Bosons with three-body repulsion on the plaquette square lattice at fixed chemical potential: moment bootstrap

Each site of the infinite plaquette square lattice (disjoint 2×2 plaquettes, joined by link bonds) holds any number of bosons, n = b†b. A site has 2 plaquette bonds and 2 link bonds.
H = −Σ_plaquette (b_i†b_j + h.c.) − ½ Σ_link (b_i†b_j + h.c.) + 8 Σ n_i(n_i − 1) + (16/3) Σ n_i(n_i − 1)(n_i − 2) − 3 Σ n_i.
Bound e, the lowest energy per site over all particle numbers.

Bounds and proved ranges are rounded outwards (lower ends down, upper ends up). Gaps come from the rounded bounds.

For a first lower bound, dropping (b_i − b_j)†(b_i − b_j) ≥ 0 from every bond leaves 8n(n − 1) + (16/3)n(n − 1)(n − 2) − 6n on each site. For n = 0, 1, 2, … this convex function starts 0, −6, 4, 62, so e ≥ −6.

Trial states give the upper bounds −3.153 from a mean-field product with ⟨n⟩ = 0.89 and |⟨b⟩| = 0.53; −3.293 from a product of clusters of 4 sites. A pair gas starts from n = 1 everywhere, with energy −3. Exciting a bond to the normalized first-order correction to its two sites costs Δ = 16, with matrix element τ = 2 and 1 on plaquette and link bonds. Let ψ be the square root of a distribution that excites disjoint bonds with weight y² each, y = 0.12 and 0.058. As ψ ≥ 0 and no off-diagonal element of H is positive, other hops can be dropped, and a bond that is excited with probability w adds at most w(Δ − 2τ/y). The monomer–dimer recursion gives w ≥ 0.01363 and 0.003151. With 1 and 1 bonds per site that adds at most −0.294, so e ≤ −3.294.

The bootstrap works with the moments of a large periodic lattice's ground state, which stays a ground state when averaged over the space group, complex conjugation and the global phase. Let 1 be a neighbour of site 0 across a plaquette bond and 2 be a neighbour across a link bond, and average over the choices. Then
e = −3⟨n⟩ + 8⟨b†²b²⟩ + (16/3)⟨b†³b³⟩ − 2⟨b₀†b₁⟩ − ⟨b₀†b₂⟩.
Minimizing this under constraints that the ground state obeys gives a lower bound. For any operators O, the matrix ⟨O†O′⟩ is positive (positivity), and ⟨[H, O]⟩ = 0 (stationarity). As no O can lower the energy, the matrix G(O, O′) = ½⟨O†[H, O′] + O′†[H, O]⟩ is positive too (stability). For example,
G(b, b) = 3⟨n⟩ − 16⟨b†²b²⟩ − 16⟨b†³b³⟩ + 2⟨b₀†b₁⟩ + ⟨b₀†b₂⟩
G(b†, b†) = −3 + 29⟨n⟩ + 64⟨b†²b²⟩ + 16⟨b†³b³⟩ − 2⟨b₀†b₁⟩ − ⟨b₀†b₂⟩
G(n, n) = 2⟨b₀†b₁⟩ + ⟨b₀†b₂⟩
G(b², b²) = −10⟨b†²b²⟩ − 64⟨b†³b³⟩ − 32⟨b†⁴b⁴⟩ + 4⟨b₀†²b₀b₁⟩ + 2⟨b₀†²b₀b₂⟩
G(b†b², b†b²) = −13⟨b†²b²⟩ − 109⟨b†³b³⟩ − 96⟨b†⁴b⁴⟩ − 16⟨b†⁵b⁵⟩ + 4⟨b₀†²b₀b₁⟩ + 2⟨b₀†²b₀b₂⟩ + 2⟨b₀†³b₀²b₁⟩ + ⟨b₀†³b₀²b₂⟩
G(b†², b†²) = 20 + 424⟨n⟩ + 778⟨b†²b²⟩ + 320⟨b†³b³⟩ + 32⟨b†⁴b⁴⟩ − 8⟨b₀†b₁⟩ − 4⟨b₀†b₂⟩ − 4⟨b₀†²b₀b₁⟩ − 2⟨b₀†²b₀b₂⟩
G(b, b†b²) = −13⟨b†²b²⟩ − 48⟨b†³b³⟩ − 16⟨b†⁴b⁴⟩ + 2⟨b₀†²b₀b₁⟩ + ⟨b₀†²b₀b₂⟩

The first rung is positivity for the operators 1, b₀², b₀³, and b, b† and n on site 0 and its 4 neighbours. Later rungs add stationarity and stability, which grow with the moments in use, and these groups of operators with their adjoints (not counting any that the first rung has):
hops (8 operators): b_i†b_j, n_j on bonds at site 0
far (40 operators): b within three steps
two-step (28 operators): b_i†b_k for two-step paths that contain site 0
cubics (42 operators): b_i, n_i b_i, n_i b_j, b_i†b_j² on the hops' bonds
pairs (17 operators): b_i², b_i b_j there
quartics (25 operators): b_i†²b_i², b_i†²b_i b_j, n_i n_j there
integers: ⟨O†(n₀ − m)(n₀ − m − 1)O′⟩ is positive, for m = 0…3 and O of degree 2 or less
Each dual certificate is checked in interval arithmetic. Its residual is controlled by a priori bounds ⟨b†ᵏbᵏ⟩ ≤ 1.4, 0.52, 0.19, 0.089, … for k = 1, 2, …, which follow from G(bᵏ, bᵏ) ≥ 0.

Each row keeps the earlier constraints. Where there was a choice, the first column shows the gap that each candidate would leave, and the best was taken. Gaps to −3.294 are relative to the size of the best trial state's retained hopping energy, which is 0.563.
gap if added | added | moments | largest matrix | e ≥ | gap | seconds (other candidates excluded)
– | first rung | 15 | 6 | −6.001 | 481% | 0.03
– | stationarity and stability | 33 | 6 | −6.001 | 481% | 0.03
hops 195%, far 481%, two-step 306%, cubics 53%, pairs 481%, quartics 480%, integers 480% | cubics | 135 | 26 | −3.590 | 53% | 0.08
hops 49%, far 41%, two-step 49%, pairs 52%, quartics 49%, integers 53% | far | 338 | 46 | −3.526 | 41% | 0.3
hops 39%, two-step 40%, pairs 41%, quartics 37%, integers 41% | quartics | 422 | 46 | −3.504 | 37% | 0.3
hops 33%, two-step 36%, pairs 37%, integers 37% | hops | 580 | 46 | −3.480 | 33% | 0.5
two-step 29%, pairs 32%, integers 33% | two-step | 1035 | 67 | −3.460 | 29% | 2
pairs 29%, integers 29% | pairs | 1062 | 67 | −3.457 | 29% | 2
– | integers | 1090 | 67 | −3.454 | 28% | 3
The last rung has 62 stationarity equations. Its gap is 37% without cubics, 36% without far, 36% without quartics, 36% without stability, 34% without hops, 32% without two-step, 29% without pairs, 29% without integers and 29% without stationarity.

Some optimal moments of the first and last rungs follow. They are uncertified, and quantities at an optimum use their unrounded values. Extremizing a moment on the last rung, with the energy held below the best trial state's, proves a range for it. A dash marks a first-rung moment that isn't in e.
moment | first rung | last rung | proved range
⟨n⟩ | 1.00 | 0.93 | 0.76 to 1.03
⟨b†²b²⟩ | 0.00 | 0.06 | 0.02 to 0.14
⟨b₀†b₁⟩ | 1.00 | 0.40 | 0.19 to 0.53
⟨b₀†b₂⟩ | 1.00 | 0.33 | 0.04 to 0.50
⟨n₀n₁⟩ | – | 0.83 | 0.52 to 1.03
⟨b†³b³⟩ | 0.0000 | 0.0004 | −0.0001 to 0.0055
The bounds leave open whether the density is exactly 1. In all, −3.454 ≤ e ≤ −3.294. Fitted to the last rung's moments, the operator A ≈ b₀ + 4.59n₀b₀ − Σ_plaquette b_j − 0.68 Σ_link b_j + 0.37n₀ Σ_plaquette b_j + 0.34n₀ Σ_link b_j − 0.26 Σ_plaquette n_j b_j − 0.27 Σ_link n_j b_j has ⟨A†A⟩ = 0.0057 before rounding, against 0.93 for its first term alone, so its square is a nearly tight constraint.

With stationarity, stability, cubics, far and quartics added, at other chemical potentials:
coefficient of Σ n | e ≥ | trial state's e | ⟨n⟩
1 | −0.60 | −0.47 | 0.26 to 0.67
−7 | −7.53 | −7.29 | 0.94 to 1.15
−11 | −11.97 | −11.38 | 0.98 to 1.50